Gap between bands −2 and −1 of a Dirac cone in a hexagonal superlattice with plane group p3m1

In the infinite plane, H = σ·p + U + mσz with p = −i∇ and

U = −0.1 C₁ + 0.1 C₂ + 0.05 C₃
m = 0.5
C₁ = cos x + cos y + cos(x − y)
C₂ = sin x − sin y − sin(x − y)
C₃ = cos 2x + cos 2y + cos(2x − 2y)

The coordinates are the phases of the reciprocal basis vectors b₁ and b₂, the second anticlockwise of the first, and energies are in units of ħ|b₁| times the cone's velocity. Reciprocal vectors G = (h, j) have integer entries, and |G|² = h² + hj + j². Number the bands in order as …, −1, 1, …, continuing from the bare cones. Bound Δ = min E₋₁(k) − max E₋₂(k).

Bounds, including those on ‖W‖ and |k| below, are rounded outwards (lower ones down, upper ones up). Percentages and bounds on Δ come from the printed numbers.

Subdivision bounds the two entries of W = U + mσz: 0.26 ≤ 0.5 − 0.1 C₁ + 0.1 C₂ + 0.05 C₃ ≤ 0.84 and −0.74 ≤ −0.5 − 0.1 C₁ + 0.1 C₂ + 0.05 C₃ ≤ −0.16. So ‖W‖ ≤ 0.84.

H has no lowest level, so a truncated matrix A gives no bound by itself. In the window |E| < 1.2, and for |k| ≤ 0.578, an omitted wave keeps a margin d = |G| − 0.578 − 0.84 − 1.2. If every d is positive, the omitted block of H − E has an inverse between ±1/d, even while W is being switched on. So by the Schur complement, with N states kept, bands −2 and −1 lie between levels N/2 − 1 and N/2 of A − R and the same levels of A + R, where R = Σ W|p⟩⟨p|W/d over the omitted states. A bound counts only if it falls inside the window. Where a coarse search puts the edges:

states | least d | E₋₂ at (1/2, 0), in A | certified | E₋₁ at K, in A | certified
14 | (√3 − 0.578) − 2.04 ≈ −0.886 | −0.74317 | no bound | −0.65180 | no bound
38 | (√7 − 0.578) − 2.04 ≈ 0.028 | −0.73055 | [−0.756, −0.681] | −0.63693 | [−0.67, −0.56]
86 | (√13 − 0.578) − 2.04 ≈ 0.988 | −0.730059 | [−0.730091, −0.730027] | −0.636231 | [−0.636279, −0.636183]

In A, E₋₂ is too low with 14 or 38 states, and E₋₁ is too low with 14 or 38 states. The lattice's symmetries, with the spin turned to match and time reversed for each reflection, leave 1/6 of the zone, a triangle with corners Γ = (0, 0), K′ = (2/3, −1/3) and K = (1/3, 1/3).

k | bare cones | E₋₂ | E₋₁
Γ | −1.000, 0 | [−0.9982, −0.9980] | [−0.4652, −0.4651]
(1/2, 0) | −0.500, −0.500 | [−0.7301, −0.7300] | [−0.6098, −0.6097]
K | −0.577, −0.577 | [−0.7474, −0.7472] | [−0.6363, −0.6361]
K′ | −0.577, −0.577 | [−0.7894, −0.7892] | [−0.6286, −0.6284]

A is affine in k. On a triangle, the top Ritz value of A + R in the centre's states up to band −2 is convex, and so greatest at a corner. Six triangles give E₋₂ ≤ −0.7005:

corners | top Ritz value there
Γ, (1/3, −1/6), (1/6, 1/6) | −0.9898, −0.8313, −0.8270
(1/6, 1/6), (1/3, −1/6), (1/3, 1/12) | −0.8303, −0.8301, −0.7689
(1/6, 1/6), (1/3, 1/12), K | −0.8244, −0.7691, −0.7093
(1/3, −1/6), (1/2, 0), (1/3, 1/12) | −0.8270, −0.7005, −0.7689
(1/3, −1/6), K′, (1/2, 0) | −0.8116, −0.7473, −0.7014
(1/3, 1/12), (1/2, 0), K | −0.7574, −0.7145, −0.7222

For E₋₁, add to A − R a large multiple of the projector on the centre's states up to band −2. By its rank, the least eigenvalue is still at most the level that bounds E₋₁. That is concave, and so least at a corner. Six triangles give E₋₁ ≥ −0.6780:

corners | least eigenvalue there
Γ, (1/3, −1/6), (1/6, 1/6) | −0.4667, −0.5371, −0.5374
(1/6, 1/6), (1/3, −1/6), (1/3, 1/12) | −0.5364, −0.5367, −0.5798
(1/6, 1/6), (1/3, 1/12), K | −0.5435, −0.5788, −0.6780
(1/3, −1/6), (1/2, 0), (1/3, 1/12) | −0.5414, −0.6353, −0.5779
(1/3, −1/6), K′, (1/2, 0) | −0.5567, −0.6619, −0.6274
(1/3, 1/12), (1/2, 0), K | −0.5912, −0.6183, −0.6605

Conversely, E₋₂ ≥ −0.72972 at (31/64, 1/32), found by the bisection below, and E₋₁ ≤ −0.636183 at K, so Δ ≤ 0.093537. The slack is the distance to that, as a share of its size. Now bisect the worst cell repeatedly, each half keeping its parent's bound if that is better.

triangles | max E₋₂ ≤ | min E₋₁ ≥ | Δ ≥ | slack | time
6 + 6 | −0.7005 | −0.6780 | 0.0225 | 76% | 0.2 s
24 + 24 | −0.7259 | −0.6368 | 0.0891 | 4.7% | 0.8 s
100 + 100 | −0.72964 | −0.63628 | 0.09336 | 0.19% | 3.4 s

So 0.09336 ≤ Δ ≤ 0.093537. Discarding the cells whose bounds rule them out puts the maximum within 0.028 of (31/64, 1/32) and the minimum within 0.019 of K, up to symmetry, so the gap is indirect.